Two spin-½ fermions in a double well, in one dimension

Two spin-½ fermions (ħ = m = 1) move in the continuum on the whole line, in the potential v(x) = −2/cosh²((x + 1.5)/0.75) − 2.5/cosh²((x − 1.5)/0.75). They have the Rydberg-dressed repulsion w(r) = 2/[1 + r⁶]. E is the lowest singlet, and E′ the lowest triplet.

Bounds, including those on v and orbital energies, are rounded outwards (lower ones down, upper ones up). Gaps come from the printed numbers.

Cutting the line at ±7 with Neumann conditions can only lower E, and v ≥ −0.001 outside. With one or two particles out there, their repulsion dropped and the rest bounded as below, the energy is at least −1.404 − 0.001 = −1.405 or −2 × 0.001 = −0.002. So a lower bound for |x| < 7 holds on the whole line, up to −1.405.

Inside the cuts, orbitals 1 to 5 have energies of at least −1.404, −1.043, −0.072, 0.029, 0.100. Dropping w gives E ≥ −2 × 1.404 = −2.808.

A preliminary trial state gives E ≤ −2.42. Bazley's inequality w ≥ P[P(w + c)⁻¹P]⁻¹P − c holds for any projection P and shift c > 0. If P keeps the orbital products with energy under the cutoff −2.42 + c, all others stay at or above −2.42, and a finite matrix gives the bound. For the orbitals (1,1) alone, ⟨w⟩ ≈ 1.481 would become 1/0.4617 − 1 ≈ 1.166 at c = 1. The cutoff −1.42 keeps (1,1), (1,2), (1,3) and (2,2), where 1/(w + 1) ≈ [[0.462, −0.108, 0.009, −0.026], [−0.108, 0.925, −0.052, 0.101], [0.009, −0.052, 0.755, −0.007], [−0.026, 0.101, −0.007, 0.487]]. From unrounded entries and orbital energies, H becomes [[−1.5782, 0.2533, −0.0079, 0.0651], [0.2533, −2.3064, 0.0741, −0.2228], [−0.0079, 0.0741, −1.1447, 0.0026], [0.0651, −0.2228, 0.0026, −0.9802]], which gives −2.428. The best trial state's main configurations in the first eight orbitals have these uncertified weights.
orbitals | energy | in that matrix's lowest state | in the best trial state (hard-wall orbitals)
(1,2) | −1.404 − 1.043 = −2.447 | 0.8857 | 0.8850
(1,1) | −2 × 1.404 = −2.808 | 0.0861 | 0.0814
(2,2) | −2 × 1.043 = −2.086 | 0.0250 | 0.0260
(1,3) | −1.404 − 0.072 = −1.476 | 0.0032 | 0.0046
(2,3) | −1.043 − 0.072 = −1.115 | left out | 0.0009
(1,5) | −1.404 + 0.100 = −1.304 | left out | 0.0006
(3,3) | −2 × 0.072 = −0.144 | left out | 0.0004
all others | – | under 0.0005 | 0.0011

Rayleigh–Ritz with walls at ±7 gives upper bounds, and gaps are relative to w's effect, 0.386.
c | cutoff | Neumann states | lower | upper | gap | time
1 | −1.42 | 4 | −2.428 | −2.413 | 3.9% | 0.12 s
1.5 | −0.92 | 10 | −2.4248 | −2.4176 | 1.9% | 0.12 s
3 | 0.58 | 31 | −2.4227 | −2.4214 | 0.34% | 0.13 s
10 | 7.58 | 147 | −2.42228 | −2.42210 | 0.047% | 0.13 s
30 | 27.58 | 476 | −2.4222313 | −2.4222257 | 0.0015% | 0.49 s
So −2.4222313 ≤ E ≤ −2.4222257. Removing one particle leaves one particle in [−1.40375, −1.40374], costing 1.0184757 to 1.0184913.

The same method encloses the other state.
state | bound without w (inside the cuts) | main orbitals and weight | lower | upper | minus E
lowest triplet | −2.447 | (1,2), over 99% | −2.4163613 | −2.4163536 | [0.0058644, 0.0058777]

Other repulsions give:
w | E | E′ − E
0.2/[1 + r⁶] | [−2.66499, −2.66497] | [0.22252, 0.22255]
0.5/[1 + r⁶] | [−2.50758, −2.50757] | [0.07032, 0.07034]
1/[1 + r⁶] | [−2.44790, −2.44788] | [0.01840, 0.01843]
3/[1 + r⁶] | [−2.40819, −2.40817] | [0.00272, 0.00276]